Is there a complete gap above band 2 of a base-centred orthorhombic lattice with space group Cmcm?

An atom in the infinite continuum has H = −∇² + V with

V = −3 cos x cos y − 4 cos x sin y sin z.

The coordinates are the phases bᵢ·r of the conventional cell's reciprocal basis, so ∇² = ∂x² + 1.5∂y² + 2∂z², with energies in units of ħ²b₁²/2m. Reciprocal vectors G = (h, j, l) have integer entries with h + j even, and |G|² = h² + 1.5j² + 2l². Bound Δ = min E₃(k) − max E₂(k), over the whole Brillouin zone of the primitive cell.

Bounds are rounded outwards (lower ones down, upper ones up), and squared distances are rounded up. Percentages and bounds on Δ come from the printed numbers, unless marked “before rounding” or “by slope”.

Term by term V ≥ −(3×1 + 4×1) = −7, and subdividing the cell proves V ≥ v = −5.01. Treated as separate oscillators (uncertified), the wells give Δ ≈ 3.2.

well at (in units of π) | per primitive cell | V | curvatures κ | quanta √(2κ) | lowest level
(0, 0.30, 1/2) | 2 | −5.00 | 5.00, 6.40, 7.50 | 3.16, 3.58, 3.87 | 0.31

Symmetry and time reversal leave 1/8 of the zone, a polyhedron with corners Γ = (0, 0, 0), (0, 0, 1/2), (1, 0, 0), (1, 1/6, 0), (0, 5/6, 0), (1, 0, 1/2), (1, 1/6, 1/2) and (0, 5/6, 1/2), where |k|² ≤ 37/24. Plane waves up to a cutoff give upper bounds. On the rest H(k) ≥ d(G) = (|G| − |k|max)² − 5.01. If every d exceeds 2, subtracting Σ V|G⟩⟨G|V/(d − 2) over them (Schur) gives a lower matrix, whose levels below 2 are lower bounds at every k. Where a coarse search puts the edges, the two matrices give:

G² up to | waves | least d | E₂ at Γ | E₃ at (1, 0, 0)
8 | 29 | (√10 − 1.24)² − 5.01 ≈ −1.3 | ≤ 0.171, no lower bound | ≤ 0.805, no lower bound
14.5 | 73 | (√16 − 1.24)² − 5.01 ≈ 2.6 | [−0.164, 0.037] | [0.317, 0.603]
24.5 | 159 | (√26 − 1.24)² − 5.01 ≈ 9.9 | [0.02522, 0.02576] | [0.58967, 0.59047]

With 159 waves, the symmetry points and corners (not all listed) show that Δ ≤ 0.591 − 0.025 = 0.566:

k | levels for V = 0 | lower bands, roughly | E₂ | E₃
Γ | 0, 2 (×2) | −1.19 | [0.025, 0.026] | [1.098, 1.099]
(0, 0, 1/2) | 1/2 (×2), 3 (×8) | −0.76 | [−0.765, −0.764] | [1.935, 1.938]
(1/2, 1/2, 0) | 5/8 (×2), 21/8 (×6) | −1.04 | [−0.087, −0.085] | [1.030, 1.031]
(1, 0, 0) | 1 (×2), 3/2 (×2) | −0.91 | [−0.026, −0.024] | [0.589, 0.591]
(1/2, 1/2, 1/2) | 9/8 (×4) | −0.64 | [−0.646, −0.643] | [1.105, 1.107]

In between, use that H(k) − |k|² is affine in k. Cut the domain into six cells and freeze the two lowest states of each centre. Their top Ritz value is at least E₂ and convex in k, so the corners prove E₂ ≤ 0.732:

corners | top Ritz value there
Γ, (0, 0, 1/2), (1, 0, 1/2), (1, 1/6, 1/2) | 0.571, −0.526, −0.203, −0.161
Γ, (0, 0, 1/2), (1, 1/6, 1/2), (0, 5/6, 1/2) | 0.531, −0.564, 0.003, 0.053
Γ, (1, 0, 0), (1, 0, 1/2), (1, 1/6, 1/2) | 0.732, 0.352, −0.318, −0.249
Γ, (1, 0, 0), (1, 1/6, 0), (1, 1/6, 1/2) | 0.653, 0.143, 0.135, 0.005
Γ, (1, 1/6, 0), (0, 5/6, 0), (0, 5/6, 1/2) | 0.597, 0.652, 0.359, 0.225
Γ, (1, 1/6, 0), (1, 1/6, 1/2), (0, 5/6, 1/2) | 0.632, 0.557, −0.156, 0.246

For E₃, cut the domain afresh, and in each cell add to the lower matrix a large multiple of the projector on the centre's two lowest states. That has rank two, so the least eigenvalue μ is still at most E₃. For any point c, μ − |k − c|² is concave in k, so its least value at the corners bounds the whole cell. With rounded entries this gives E₃ ≥ −0.070:

corners | μ there | c | squared distance to c | least difference
Γ, (0, 0, 1/2), (1, 0, 1/2), (1, 1/6, 1/2) | 0.753, 1.806, 0.780, 0.781 | (0.49, 0.08, 0.25) | 0.375, 0.375, 0.395, 0.397 | 0.378
Γ, (0, 0, 1/2), (1, 1/6, 1/2), (0, 5/6, 1/2) | 0.738, 1.798, 0.656, 0.930 | (0.41, 0.28, 0.33) | 0.504, 0.344, 0.426, 0.686 | 0.230
Γ, (1, 0, 0), (1, 0, 1/2), (1, 1/6, 1/2) | 0.878, 0.491, 0.958, 0.953 | (0.69, 0.01, 0.04) | 0.480, 0.100, 0.520, 0.557 | 0.391
Γ, (1, 0, 0), (1, 1/6, 0), (1, 1/6, 1/2) | 1.014, 0.488, 0.527, 0.873 | (0.76, 0.02, 0.07) | 0.588, 0.068, 0.100, 0.460 | 0.413
Γ, (1, 1/6, 0), (0, 5/6, 0), (0, 5/6, 1/2) | 1.003, 0.237, 0.535, 0.816 | (0.59, 0.44, 0.11) | 0.663, 0.305, 0.605, 0.885 | −0.070
Γ, (1, 1/6, 0), (1, 1/6, 1/2), (0, 5/6, 1/2) | 0.860, 0.372, 0.796, 0.837 | (0.61, 0.43, 0.2) | 0.730, 0.337, 0.437, 0.797 | 0.035

Conversely, E₂ ≥ 0.02522 at Γ and E₃ ≤ 0.59047 at (1, 0, 0), so Δ ≤ 0.56525. The slack is the distance to that, as a share of its size. Now bisect the worst cell repeatedly, each half keeping its parent's bound if that is better. Here the corner values and distances aren't rounded. For comparison, the last column uses only that √(E + 5.01) has slope at most 1 in k, with at least as many cells.

cells | max E₂ ≤ | min E₃ ≥ | Δ ≥ | slack | time | Δ ≥, by slope
6 + 6 | 0.732 | −0.068 | −0.800 | 242% | 0.1 s | −7.141
8 + 8 | 0.652 | 0.038 | −0.614 | 209% | 0.2 s | −6.588
40 + 40 | 0.337 | 0.490 | 0.153 | 73% | 1.2 s | −3.291
200 + 200 | 0.064 | 0.589 | 0.525 | 7.1% | 6.1 s | −1.451
800 + 200 | 0.0262 | 0.5895 | 0.5633 | 0.34% | 11 s | −0.515

So 0.5633 ≤ Δ ≤ 0.56525, and the gap is complete. Before rounding, the cutoff's uncertainty in the two levels behind the upper bound makes up 71% of this interval. Discarding the cells whose bounds rule them out puts the minimum within 0.18 of (1, 0, 0), up to symmetry. The oscillator estimate is about 5.7 times the gap.

The same proof at other depths gives:

V scaled by | max E₂ | min E₃ | Δ
0.25 | [1.756, 1.778] | [1.123, 1.134] | [−0.655, −0.622]
0.5 | [1.271, 1.291] | [0.967, 0.993] | [−0.324, −0.278]
0.75 | [0.686, 0.710] | [0.770, 0.771] | [0.060, 0.085]
1 | [0.02522, 0.0262] | [0.5895, 0.59047] | [0.5633, 0.56525]

The gap opens between 0.5 and 0.75 times this depth.